An electron in a tetragonal nanocrystal with 22 facets

In nm, the crystal is cut out by z ≤ 9, x + y ≤ 7, 2x + z ≤ 14 and x + y + 2z ≤ 19, with their images under all sign changes and the exchange of x and y. Bound the lowest eigenvalue λ of the continuum −∇² with hard walls, and the confinement energy 38.1λ/m meV for an effective mass of m = 0.13 electron masses.

Bounds are rounded outwards (lower ones down, upper ones up). Gaps, percentages and energies in meV come from the printed bounds.

facet | copies | corners | area | distance from (0, 0, 0) | copies×area/distance
z = 9 | 2 | (0, −1, 9), (1, 0, 9), (0, 1, 9), (−1, 0, 9) | 2 | 9 | 4/9
x + y = 7 | 4 | (4, 3, −6), (3, 4, −6), (0, 7, 0), (3, 4, 6), (4, 3, 6), (7, 0, 0) | 48√2 | 7√2/2 | 384/7
2x + z = 14 | 8 | (7, 0, 0), (4, 3, 6), (3, 0, 8), (4, −3, 6) | 12√5 | 14√5/5 | 240/7
x + y + 2z = 19 | 8 | (0, 1, 9), (1, 0, 9), (3, 0, 8), (4, 3, 6), (3, 4, 6), (0, 3, 8) | 6√6 | 19√6/6 | 288/19

The volume is 12 + 448 + 448 + 304 = 1212, and a ball of that volume has a lower level (Faber–Krahn), so λ ≥ 0.2256. A trial state that is constant on scaled copies of the surface gives λ ≤ π²Σ(area/distance)/(3×volume) ≈ π²×104.75/(3×1212.0), at most 0.2844.

The section at height z or −z has the area S = 98 − z² for 0 ≤ z ≤ 6, 146 − 8z − z² for 6 ≤ z ≤ 8 and 722 − 152z + 8z² for 8 ≤ z ≤ 9. By Faber–Krahn in the plane it costs at least V = (2.4048255…)²π/S, so the lowest level of −f″ + Vf is a lower bound. With each slab's least V, integrate −f″ + Vf = 0.236f downwards from f(9) = 0:

down to z | largest S | V ≥ | −f′/f
8.5 | 8.000 | 2.27 | 2.33
8 | 18.00 | 1.00 | 1.28
7.5 | 29.75 | 0.610 | 0.903
7 | 41.00 | 0.443 | 0.696
6.5 | 51.75 | 0.351 | 0.560
6 | 62.00 | 0.293 | 0.460
5.5 | 67.75 | 0.268 | 0.387
5 | 73.00 | 0.248 | 0.329
4.5 | 77.75 | 0.233 | 0.282
4 | 82.00 | 0.221 | 0.240
3.5 | 85.75 | 0.211 | 0.203
3 | 89.00 | 0.204 | 0.170
2.5 | 91.75 | 0.198 | 0.139
2 | 94.00 | 0.193 | 0.110
1.5 | 95.75 | 0.189 | 0.082
1 | 97.00 | 0.187 | 0.055
0.5 | 97.75 | 0.185 | 0.028
0 | 98.00 | 0.185 | 0.0028

With no node and f still growing at the middle, λ ≥ 0.236. Among states even under x → −x, y → −y and z → −z, Liu's Crouzeix–Raviart bound (8869 faces) puts the first two levels above 0.242 and 0.536. Given the second, Lehmann–Goerisch turns each Ritz upper bound into a lower one, here with polynomials on 80 tetrahedra:

degree | functions | lower | upper | gap/upper | time
2 | 114 | 0.2535 | 0.2577 | 1.6% | 20 ms
3 | 374 | 0.25537 | 0.25560 | 0.090% | 50 ms
4 | 876 | 0.255460 | 0.255511 | 0.020% | 0.1 s
6 | 2926 | 0.2554845 | 0.2554919 | 0.0029% | 0.6 s

With 0.2554845 ≤ λ ≤ 0.2554919, the energy is 74.8766 to 74.8788 meV, of which Faber–Krahn proves 88% and the slices 92%. The lowest level that is odd under x → −x lies in [0.57725, 0.57743], by the same method, so it is 94.299 to 94.355 meV higher. The lowest level that is odd under z → −z lies in [0.39908, 0.39928], by the same method, so it is 42.082 to 42.144 meV higher.